Bazley's bounds for two charged anyons with statistics parameter 1/2 in a trap, with screened Coulomb repulsion

Two anyons in a plane gain the phase exp(iπα), α = 1/2, on exchange, and their wavefunction vanishes at contact. They have H = ½(p₁² + p₂² + r₁² + r₂²) + V in oscillator units, with V = 2/(r + r³) at distance r. E is the lowest level with relative angular momentum α and an unexcited centre of mass.

Bounds are rounded outwards (lower ones down, upper ones up). Gaps and other percentages come from the printed numbers.

Write the state as f(r) times the free r^(1/2) exp(−r²/4). On f, H = 5/2 + K + V, and means ⟨…⟩ have the weight r² exp(−r²/2). Here Krᵏ = k rᵏ − k(k + 1) rᵏ⁻², so Kr² = −6 + 2r² and Kr⁴ = −20r² + 4r⁴. ⟨Krᵏ⟩ = 0 and ⟨r⟩ = μ = 2√(2/π) ≈ 1.595769 give ⟨r²⟩ = 3, ⟨r³⟩ = 4μ, ⟨r⁴⟩ = 15, ⟨r⁵⟩ = 24μ, ⟨r⁶⟩ = 105, ⟨r⁷⟩ = 192μ, ⟨r⁸⟩ = 945, ⟨r⁹⟩ = 1920μ and ⟨r¹¹⟩ = 23040μ.

K has eigenfunctions f₀ = 1, f₁ = 1 − (1/3)r² and f₂ = 1 − (2/3)r² + (1/15)r⁴, at 0, 2 and 4, and ⟨f₁²⟩ = ⟨1 − (2/3)r² + (1/9)r⁴⟩ = 1 − 2 + 5/3 = 2/3 and ⟨f₂²⟩ = ⟨1 − (4/3)r² + (26/45)r⁴ − (4/45)r⁶ + (1/225)r⁸⟩ = 1 − 4 + 26/3 − 28/3 + 21/5 = 8/15. If P projects on the first n, Schwarz's inequality gives Bazley's V ≥ P(PV⁻¹P)⁻¹P. K plus this smaller operator is an n × n matrix with all other levels untouched, so its levels are lower bounds. V⁻¹ = (r + r³)/2 needs
⟨f₀|r + r³|f₀⟩ = ⟨r + r³⟩ = μ + 4μ = 5μ
⟨f₀|r + r³|f₁⟩ = ⟨r + (2/3)r³ − (1/3)r⁵⟩ = μ + (8/3)μ − 8μ = −(13/3)μ
⟨f₁|r + r³|f₁⟩ = ⟨r + (1/3)r³ − (5/9)r⁵ + (1/9)r⁷⟩ = μ + (4/3)μ − (40/3)μ + (64/3)μ = (31/3)μ
⟨f₀|r + r³|f₂⟩ = ⟨r + (1/3)r³ − (3/5)r⁵ + (1/15)r⁷⟩ = μ + (4/3)μ − (72/5)μ + (64/5)μ = (11/15)μ
⟨f₁|r + r³|f₂⟩ = ⟨r − (32/45)r⁵ + (4/15)r⁷ − (1/45)r⁹⟩ = μ − (256/15)μ + (256/5)μ − (128/3)μ = −(113/15)μ
⟨f₂|r + r³|f₂⟩ = ⟨r − (1/3)r³ − (34/45)r⁵ + (22/45)r⁷ − (19/225)r⁹ + (1/225)r¹¹⟩ = (47/3)μ.
Normalized, V⁻¹ ≈ [[3.989, −4.235, 0.8012], [−4.235, 12.37, −10.08], [0.8012, −10.08, 23.44]], which is inverted before rounding.
n = 1 gives the level 2/(5μ) ≈ 0.251 < 2, so E − 5/2 ≥ 0.250.
For n = 2, inverting and adding K gives [[0.3938, 0.1348], [0.1348, 2.1270]], with lowest eigenvalue 1.2604 − √(0.8666² + 0.1348²) ≈ 0.383 < 4, so E − 5/2 ≥ 0.383.
For n = 3, inverting and adding K gives [[0.481, 0.233, 0.084], [0.233, 2.237, 0.094], [0.084, 0.094, 4.080]], with lowest eigenvalue 0.449 < 6, so E − 5/2 ≥ 0.449.

Rayleigh–Ritz in the same functions gives upper bounds. Here are the bounds on E − 5/2, with gaps relative to V's shift of this level, about 0.551.
n | lower | upper | gap
1 | 0.250 | 0.737 | 88%
2 | 0.383 | 0.588 | 37%
4 | 0.484 | 0.560 | 14%
8 | 0.529 | 0.554 | 4.5%
16 | 0.5440 | 0.5515 | 1.4%
32 | 0.5482 | 0.5511 | 0.53%
The last step divides the gap by 1.4/0.53 ≈ 2.6 ≈ 2^1.4, and 92% of the rest is the lower bound's, measured from the middle of the final enclosure. Even functions miss the cusp f′(0)/f(0) = 1. Inner projections and Rayleigh–Ritz on 16 powers of r, odd ones included (0.12 s), give 0.5508621333 ≤ E − 5/2 ≤ 0.5508621348. Altogether 3.0508621333 ≤ E ≤ 3.0508621348.